A strict-correlation bound on the ground state of two electrons hopping on 12 sites of a kagome lattice

A finite lattice model has two spin-½ electrons, at most two per site. Along two unit vectors at 60°, the sites are A (2,0), B (0,1), C (1,1), D (2,1), E (3,1), F (0,2), G (2,2), H (0,3), J (1,3), K (2,3), L (0,4), M (2,4):

     A
  B C D E
   F   G
    H J K
     L   M

The screened pair energy 100 exp(−r/5)/r is rounded to w = 82, 41, 34, 22, 18, 14, 13, 11, 10 at squared distances r² = 1, 3, 4, 7, 9, 12, 13, 16, 19. A pair on one site has w = 250. An attraction −w to B (−250 on the site itself) gives the rounded site energies v = A −41, B −250, C −82, D −34, E −18, F −82, G −22, H −34, J −22, K −14, L −18, M −10. With n_i counting the particles on site i, the Hamiltonian is Ĥ = T + Σ v_i n_i + W, where W is the total repulsion and T hops with amplitude −t = −8 along the bonds AC, AD, BC, BF, CD, CF, DE, DG, EG, FH, GJ, GK, HJ, HL, JK, JL, KM. E₀ is its lowest eigenvalue.

Bounds are rounded outwards (lower ones down, upper ones up). Gaps come from the printed numbers.

The pair energies are
    A   B   C   D   E   F   G   H   J   K   L   M
A 250  41  82  82  41  34  34  22  22  18  14  11
B     250  82  34  18  82  22  34  22  14  18  10
C         250  82  34  82  41  41  34  22  22  13
D             250  82  41  82  34  41  34  22  18
E                 250  22  82  22  34  41  18  22
F                     250  34  82  41  22  34  14
G                         250  41  82  82  34  34
H                             250  82  34  82  22
J                                 250  82  82  41
K                                     250  41  82
L                                         250  34
M                                             250

Upper bounds. Without hopping, a best configuration (list of occupied sites) is AB, with repulsion 41 and site energy −291, so E₀ ≤ −250. A trial vector from diagonalizing 144 states of least |S_z| gives E₀ ≤ −277.12, with ⟨n⟩ = A 0.06, B 1.11, C 0.20, D 0.14, E 0.04, F 0.13, G 0.10, H 0.06, J 0.08, K 0.04, L 0.03, M 0.004 (rounding makes them total 1.99). Gaps are relative to the 27.12 that hopping gains.

Lower bounds. For any potential u, Ĥ = (T + Σ (v_i + u_i) n_i) + (W − Σ u_i n_i). The first part describes free fermions, and is at least the sum of its lowest filled levels, which are rounded down here. The second is classical, and is at least its minimum over the 78 configurations.
1. Take u = 0. The filled levels sum to −2·250.80 = −501.60. The classical minimum is 10, at BM. So E₀ ≥ −491.60 (gap 791%).
2. Take u = −v, which leaves bare hopping. The filled levels sum to −2·25.13 = −50.26. The classical minimum is 41 − 291 = −250, at AB (tied with 11 others). So E₀ ≥ −300.26 (gap 85%).
3. Take the mean field of the trial occupations, Σ_{j≠i} w_ij ⟨n_j⟩ + 125⟨n_i⟩, rounded and shifted: u = (63, 149, 123, 69, 31, 114, 48, 54, 42, 22, 22, 0). The filled levels sum to −2·101.99 = −203.98. The classical minimum is 82 − 272 = −190, at BC. So E₀ ≥ −393.98 (gap 431%).
4. Maximize over u, which is Kohn–Sham theory with the strictly correlated functional, and round: u = (31, 220, 72, 24, 8, 72, 12, 24, 12, 4, 8, 0). The filled levels sum to −2·38.75 = −77.50. The classical minimum is 41 − 251 = −210, at AB (tied with 10 others). So E₀ ≥ −287.50 (gap 38%).

Before u is rounded, mixtures of the free ground states and of the classical minima share one density, A 0.07, B 1.00, C 0.35, D 0.12, E 0.03, F 0.26, G 0.05, H 0.05, J 0.04, K 0.02, L 0.01, M 0.001 (uncertified). The determinant of the filled levels is itself a trial state, with energy at most −231.3, which is worse than not hopping at all. The gap of 10.38 has two sources: the trial vector lies 7.41 above step 4's sum of levels and 2.97 above its classical minimum. Eight of the vector's likeliest configurations are
configuration | repulsion W | Σu | W − Σu above its minimum | probability
BC | 82 | 292 | 0 | 0.199
BD | 34 | 244 | 0 | 0.138
BF | 82 | 292 | 0 | 0.129
BB | 250 | 440 | 20 | 0.113
BG | 22 | 232 | 0 | 0.104
BJ | 22 | 232 | 0 | 0.078
AB | 41 | 251 | 0 | 0.062
BH | 34 | 244 | 0 | 0.058

Changing the hopping, with u optimized anew and each gap relative to that hopping's gain:
t | E₀ ≥, with u = 0 | E₀ ≥, best u | E₀ ≤ | gap
2 | −490.1 | −259.38 | −256.63 | 41%
5 | −490.7 | −273.43 | −266.76 | 40%
8 | −491.6 | −287.50 | −277.12 | 38%
15 | −495.9 | −320.28 | −302.18 | 35%
50 | −563.8 | −484.26 | −448.09 | 18%
200 | −1359.7 | −1339.78 | −1302.58 | 3.5%